An electron around a charged core in a ring with a magnetic field and a Robin wall: local-energy bounds

In effective atomic units, H = ½(−i∇ + A)² − 1/r acts in the 2D continuum region 3 < r < 9, with ∂ψ/∂r = ½ψ at r = 3 and ψ = 0 at r = 9. The vector potential A_φ = 0.05r describes a uniform field B = 0.1. States go as e^(imφ). Bound E, the lowest level with m = −1, from both sides. Levels are counted within that sector.

Bounds, including intermediate ones, are rounded outwards (lower ones down, upper ones up). Gaps and shortfalls come from the printed numbers.

Here ½(m/r + A_φ)² = 0.5/r² − 0.05 + 0.00125r². Since −1/r − 0.05 + 0.00125r² ≥ −0.373, and the lowest level without it is at least 0.1066, E ≥ −0.2664.

Put r = 3 + 6x and write the radial function as f(x). On 0 < x < 1,
  Hf = [−(100 + 400x + 400x²)f″ − (200 + 400x)f′ − (2279 + 5592x − 504x² − 2592x³ − 1296x⁴)f]/(7200 + 28800x + 28800x²).
The boundary conditions are f′(0) = 3f(0) and f(1) = 0. If f > 0 inside, E lies between the extremes of the local energy e = Hf/f (Barta). For e to stay finite, f needs f″(1) = −(2/3)f′(1).

For f = a₀ + a₁x + a₂x² + a₃x³ that means 3a₀ − a₁ = 0, a₀ + a₁ + a₂ + a₃ = 0 and a₁ + 5a₂ + 12a₃ = 0, so f = 7 + 21x − 45x² + 17x³ = (1 − x)(7 + 28x − 17x²). Then e = (−11153 − 62756x − 53105x² + 127320x³ + 73080x⁴ − 7776x⁵ − 22032x⁶)/(50400 + 403200x + 885600x² + 316800x³ − 489600x⁴), which is least at x = 0 and greatest at x = 1, so −0.222 ≤ E ≤ 269/7200.

Degree 4 allows:
  f = (1 − x)(2 + 8x − 12x² + 5x³) = 2 + 6x − 20x² + 17x³ − 5x⁴,
  f′ = 6 − 40x + 51x² − 20x³,
  f″ = −40 + 102x − 60x²,
  (7200 + 28800x + 28800x²)·Hf = −1758 − 13458x + 36x² + 48105x³ − 43605x⁴ − 7536x⁵ + 15624x⁶ + 9072x⁷ − 6480x⁸,
  e = (−586 − 5072x − 5060x² + 10975x³ − 3560x⁴ − 6072x⁵ − 864x⁶ + 2160x⁷)/(4800 + 38400x + 67200x² − 26400x³ − 67200x⁴ + 48000x⁵).
Expand both polynomials in x^j(1 − x)^(7 − j):
j | numerator | denominator | ratio
0 | −586 | 4800 | −0.1221
1 | −9174 | 72000 | −0.1274
2 | −47798 | 398400 | −0.1200
3 | −110915 | 1053600 | −0.1053
4 | −132210 | 1435200 | −0.0921
5 | −89888 | 1036800 | −0.0867
6 | −39622 | 388800 | −0.1019
7 | −8079 | 64800 | −0.1247
The denominators are positive, so f has no other zero and e is a weighted mean of the ratios. Rows 1 and 5, rounded outwards, prove −0.1275 ≤ E ≤ −0.0866. Subdivision sharpens that to −0.1247 ≤ E ≤ −0.0965, with e least at x = 1.

Degree 9 does better:
  f = (1 − x)(132 + 528x − 856x² + 125x³ + 805x⁴ − 974x⁵ + 597x⁶ − 208x⁷ + 34x⁸) = 132 + 396x − 1384x² + 981x³ + 680x⁴ − 1779x⁵ + 1571x⁶ − 805x⁷ + 242x⁸ − 34x⁹,
  f′ = 396 − 2768x + 2943x² + 2720x³ − 8895x⁴ + 9426x⁵ − 5635x⁶ + 1936x⁷ − 306x⁸,
  f″ = −2768 + 5886x + 8160x² − 35580x³ + 47130x⁴ − 33810x⁵ + 13552x⁶ − 2448x⁷,
  (7200 + 28800x + 28800x²)·Hf = −103228 − 726828x − 538368x² + 2263757x³ + 410496x⁴ − 1894107x⁵ − 1866933x⁶ + 5401683x⁷ − 4142862x⁸ + 1186550x⁹ + 261552x¹⁰ − 433152x¹¹ + 225504x¹² − 44064x¹³,
  e = (−103228 − 830056x − 1368424x² + 895333x³ + 1305829x⁴ − 588278x⁵ − 2455211x⁶ + 2946472x⁷ − 1196390x⁸ − 9840x⁹ + 251712x¹⁰ − 181440x¹¹ + 44064x¹²)/(950400 + 7603200x + 12844800x² − 8546400x³ − 15256800x⁴ + 19771200x⁵ − 568800x⁶ − 12355200x⁷ + 11448000x⁸ − 5011200x⁹ + 979200x¹⁰).
Expand both polynomials in x^j(1 − x)^(12 − j):
j | numerator | denominator | ratio
0 | −103228 | 950400 | −0.108615
1 | −2068792 | 19008000 | −0.108838
2 | −17312088 | 159206400 | −0.108740
3 | −81152147 | 747165600 | −0.108613
4 | −240272354 | 2210817600 | −0.108680
5 | −477795594 | 4393195200 | −0.108758
6 | −661039557 | 6080997600 | −0.108706
7 | −648285546 | 5970484800 | −0.108582
8 | −452047317 | 4165221600 | −0.108529
9 | −220570514 | 2030558400 | −0.108626
10 | −71923439 | 661802400 | −0.108678
11 | −14158911 | 130442400 | −0.108545
12 | −1289457 | 11858400 | −0.108738
Rows 1 and 8, rounded outwards, prove −0.108838 ≤ E ≤ −0.108528. Subdivision sharpens that to −0.108738 ≤ E ≤ −0.108610, with e least at x = 1.

The next level in the sector is Δ ≈ 0.325 higher. Polynomials fitted to flatten e about a numerical solution's energy, checked exactly, give:
degree | lower | upper | gap/Δ | seconds
5 | −0.114 | −0.099 | 0.046 | 0.008
7 | −0.1094 | −0.1080 | 0.0043 | 0.01
9 | −0.108693 | −0.108664 | 8.9e-5 | 0.02
11 | −0.10867865 | −0.10867814 | 1.6e-6 | 0.02
14 | −0.108678428 | −0.108678349 | 2.4e-7 | 0.03

At E ≈ −0.1087 the eigenfunction's series begins 1 + 3x − 10.5x² + 7.38x³ + 5.47x⁴ − 14.5x⁵, and f/132 begins 1 + 3x − 10.5x² + 7.43x³ + 5.15x⁴ − 13.5x⁵. The printed f of degree 9 has ⟨r⟩ ≈ 5.012, against 5.012 for the eigenfunction (both uncertified). Its bounds are 3.9e-4 Δ apart, while its mean energy is only 1.0e-8 Δ above E (from unrounded values). The comparison bound falls short of the best upper bound by 0.49 Δ (potential's minimum).

Local-energy bounds on the same level with ∂ψ/∂r = −σψ at r = 9:
σ | lower | upper
0 | −0.13676 | −0.13675
0.1 | −0.13161 | −0.13160
1 | −0.11695 | −0.11694
∞ (ψ = 0) | −0.10868 | −0.10867